An electron in an orthorhombic nanocrystal with 16 facets

In nm, the crystal is cut out by x + y ≤ 6, y + z ≤ 10 and x + y + z ≤ 12, with their images under all sign changes. Bound the lowest eigenvalue λ of the continuum −∇² with hard walls, and the confinement energy 38.1λ/m meV for an effective mass of m = 0.2 electron masses.

Bounds are rounded outwards (lower ones down, upper ones up). Gaps, percentages and energies in meV come from the printed bounds.

facet | copies | corners | area | distance from (0, 0, 0) | copies×area/distance
x + y = 6 | 4 | (6, 0, −6), (2, 4, −6), (0, 6, −4), (0, 6, 4), (2, 4, 6), (6, 0, 6) | 68√2 | 3√2 | 272/3
y + z = 10 | 4 | (−2, 4, 6), (−2, 0, 10), (2, 0, 10), (2, 4, 6), (0, 6, 4) | 20√2 | 5√2 | 16
x + y + z = 12 | 8 | (6, 0, 6), (2, 4, 6), (2, 0, 10) | 8√3 | 4√3 | 16

The volume is 544 + 800/3 + 256 = 3200/3, and a ball of that volume has a lower level (Faber–Krahn), so λ ≥ 0.2456. A trial state that is constant on scaled copies of the surface gives λ ≤ π²Σ(area/distance)/(3×volume) ≈ π²×122.67/(3×1066.7), at most 0.3784.

The section at height z or −z has the area S = 72 for 0 ≤ z ≤ 4, 40 + 16z − 2z² for 4 ≤ z ≤ 6 and 280 − 48z + 2z² for 6 ≤ z ≤ 10. By Faber–Krahn in the plane it costs at least V = (2.4048255…)²π/S, so the lowest level of −f″ + Vf is a lower bound. With each slab's least V, integrate −f″ + Vf = 0.287f downwards from f(10) = 0:

down to z | largest S | V ≥ | −f′/f
9.5 | 4.500 | 4.03 | 2.59
9 | 10.00 | 1.81 | 1.52
8.5 | 16.50 | 1.10 | 1.11
8 | 24.00 | 0.757 | 0.871
7.5 | 32.50 | 0.559 | 0.704
7 | 42.00 | 0.432 | 0.575
6.5 | 52.50 | 0.346 | 0.470
6 | 64.00 | 0.283 | 0.379
5.5 | 67.50 | 0.269 | 0.311
5 | 70.00 | 0.259 | 0.257
4.5 | 71.50 | 0.254 | 0.213
4 | 72.00 | 0.252 | 0.177
3.5 | 72.00 | 0.252 | 0.146
3 | 72.00 | 0.252 | 0.120
2.5 | 72.00 | 0.252 | 0.096
2 | 72.00 | 0.252 | 0.075
1.5 | 72.00 | 0.252 | 0.056
1 | 72.00 | 0.252 | 0.037
0.5 | 72.00 | 0.252 | 0.019
0 | 72.00 | 0.252 | 0.0015

With no node and f still growing at the middle, λ ≥ 0.287. Among states even under x → −x, y → −y and z → −z, Liu's Crouzeix–Raviart bound (9948 faces) puts the first two levels above 0.297 and 0.559. Given the second, Lehmann–Goerisch turns each Ritz upper bound into a lower one, here with polynomials on 50 tetrahedra:

degree | functions | lower | upper | gap/upper | time
2 | 72 | 0.309 | 0.321 | 3.7% | 20 ms
3 | 236 | 0.31508 | 0.31539 | 0.098% | 40 ms
4 | 552 | 0.315234 | 0.315285 | 0.016% | 70 ms
6 | 1840 | 0.3152612 | 0.3152683 | 0.0023% | 0.3 s

With 0.3152612 ≤ λ ≤ 0.3152683, the energy is 60.0572 to 60.0587 meV, of which Faber–Krahn proves 78% and the slices 91%. The lowest level that is odd under x → −x lies in [0.72711, 0.72764], by the same method, so it is 78.45 to 78.56 meV higher. The lowest level that is odd under y → −y lies in [0.73677, 0.73725], by the same method, so it is 80.296 to 80.389 meV higher. The lowest level that is odd under z → −z lies in [0.43561, 0.43579], by the same method, so it is 22.925 to 22.961 meV higher.